Density-matrix conditions for a seven-site cluster with 15 bonds in the attractive Hubbard model

The seven sites have one orbital each, and the 15 bonds are 1–2–…–7, 1–3, 1–6, 1–7, 2–6, 2–7, 3–6, 3–7, 4–6 and 4–7. The Hamiltonian is H = −t Σ hᵢⱼ + U Σ nᵢ↑nᵢ↓, where hᵢⱼ = Σσ (c†ᵢσ cⱼσ + h.c.) hops along a bond. Here t = 1 and U = −6, so energies are in units of t.

We bound E₀, the lowest energy of this finite lattice model with six electrons and any spin, by minimizing ⟨H⟩ under conditions that every two-electron density matrix obeys. The dual solutions are verified in interval arithmetic.

Bounds are rounded outwards (lower ones down, upper ones up, after a tiny safety margin that can shift even round values). Gaps, gains and their percentages come from the printed numbers, and those marked ≤ are rounded up.

The one-electron levels are −4.560, −1.121, 0.272, 1 (twice), 1.530 and 1.880, so six free electrons close a shell below a gap of 0.728. The best determinant found gives E₀ ≤ −21.908 and a Lanczos vector of spin 0 over 1225 determinants gives E₀ ≤ −23.017, a correlation energy of 1.109.

Averaged over spin rotations and the four permutations of the sites that preserve H, the one- and two-electron density matrices have 287 distinct entries, which fix ⟨H⟩ and are tied by ⟨Σnᵢ⟩ = 6 and ⟨c†c(Σnᵢ − 6)⟩ = 0. Condition D asks for ⟨A†A⟩ ≥ 0 for every combination A of products cc, which gives blocks of 28 singlet and 21 triplet pairs. Alone, it lets all 15 electron pairs take the ground state of two electrons with the one-body terms divided by 5. That energy is at least −6.1540 for a singlet and −1.1363 for a triplet, so E₀ ≥ 15×(−6.1540) = −92.3100. This puts 2.19 electrons in one orbital.

Q does the same for c†c†, and G for c†c less a constant, with 49 charge and 49 spin operators. T1 and T2 ask for ⟨A†A + AA†⟩ ≥ 0 with A made of ccc or of c†cc, in which three-electron terms cancel; T2 has 343 spin-½ and 147 spin-3/2 operators. Symmetry splits the blocks further.

conditions | largest block | seconds | E₀ ≥ | gap/correlation energy
DQ | 17 | 0.1 | −91.108 | 6140%
DG | 27 | 0.2 | −23.459 | 40%
DQG | 27 | 0.2 | −23.348 | 30%
DQG + T1 | 50 | 0.3 | −23.254 | 21%
DQG + T2 terms within a bond | 53 | 0.4 | −23.321 | 27%
DQG + T2 terms on any two sites | 71 | 0.3 | −23.180 | 15%
DQG + T1 + T2 | 155 | 2.2 | −23.062 | 4.1%

The optima found violate the missing conditions by these lowest eigenvalues, for A with a unit vector of coefficients over distinct products of spin orbitals.

optimum | Q (singlet, triplet) | G (charge, spin) | T1 (spin ½, 3/2) | T2 (spin ½, 3/2)
D | −0.76, −0.70 | −3.2, −4.4 | −1.2, −1.2 | −4.4, −4.4
DQ | imposed | −1.9, −2.1 | −0.47, −0.45 | −2.1, −2.1
DG | −0.073, −0.0077 | imposed | −0.073, −0.029 | −0.11, −0.061
DQG | imposed | imposed | −0.050, −0.027 | −0.078, −0.049
DQG + T1 | imposed | imposed | imposed | −0.031, −0.021

A most violated T2 operator at the DQG optimum has 0.4%, 58.8% and 40.8% of its weight on one, two and three sites. Of the 0.286 that T1 and T2 gain together, T1 alone brings 33% and T2 within bonds 9%. Taking one block out of DQG lowers its unrounded bound by 67.587 for G's spin block, 0.110 for Q's singlets, 0.040 for G's charge block and 0.024 for D's singlets, and by under 0.001 for D's triplets or Q's triplets. Some of the uncertified optimal moments compare with the symmetry-averaged trial state's as follows.

moment | DQ | DQG | all five | trial state
⟨n₁⟩ | 0.867 | 0.794 | 0.755 | 0.736
⟨n₃⟩ | 0.846 | 0.548 | 0.539 | 0.517
⟨n₄⟩ | 0.857 | 1.233 | 1.256 | 1.297
⟨n₅⟩ | 0.903 | 1.583 | 1.673 | 1.743
⟨n₆⟩ | 0.814 | 0.499 | 0.482 | 0.456
⟨n₁↑n₁↓⟩ | 2.160 | 0.322 | 0.294 | 0.281
⟨n₃↑n₃↓⟩ | 2.106 | 0.195 | 0.180 | 0.167
⟨n₄↑n₄↓⟩ | 2.134 | 0.549 | 0.557 | 0.578
⟨n₅↑n₅↓⟩ | 2.254 | 0.749 | 0.796 | 0.835
⟨n₆↑n₆↓⟩ | 2.024 | 0.169 | 0.146 | 0.131
⟨h₁₂⟩ | 0.080 | 0.787 | 0.813 | 0.828
⟨h₁₃⟩ | 0.093 | 0.496 | 0.521 | 0.534
⟨h₁₆⟩ | 0.108 | 0.548 | 0.560 | 0.562
⟨h₃₄⟩ | 0.109 | 0.608 | 0.601 | 0.598
⟨h₃₆⟩ | 0.102 | 0.504 | 0.515 | 0.529
⟨S₁·S₂⟩ | −0.002 | −0.036 | −0.042 | −0.044
⟨S₁·S₃⟩ | −0.002 | −0.020 | −0.023 | −0.025
⟨S₁·S₆⟩ | −0.003 | −0.021 | −0.025 | −0.026
⟨S₃·S₄⟩ | −0.003 | −0.025 | −0.027 | −0.027
natural occupation 2 | 0.949 | 1.772 | 1.787 | 1.812
natural occupation 3 | 0.898 | 1.373 | 1.374 | 1.414
natural occupation 4 | 0.827 | 0.401 | 0.349 | 0.321
natural occupation 5 | 0.798 | 0.227 | 0.231 | 0.220

As the electron number N varies, the first three rungs give these lower bounds.

N | best determinant | trial spin | E₀ ≤ | DQ | DG | DQG | last gap/correlation energy
2 | −10.14166 | 0 | −10.79449 | −10.79450 | −10.79450 | −10.79450 | ≤0.01%
3 | −11.877 | 1/2 | −12.775 | −21.363 | −13.646 | −13.646 | 97%
4 | −16.469 | 0 | −17.428 | −38.361 | −17.627 | −17.596 | 18%
5 | −17.895 | 1/2 | −18.801 | −61.784 | −20.630 | −20.549 | 193%
6 | −21.908 | 0 | −23.017 | −91.108 | −23.459 | −23.348 | 30%
7 | −23.346 | 1/2 | −23.879 | −126.001 | −26.069 | −25.911 | 381%
8 | −27.363 | 0 | −28.127 | −97.437 | −28.565 | −28.355 | 30%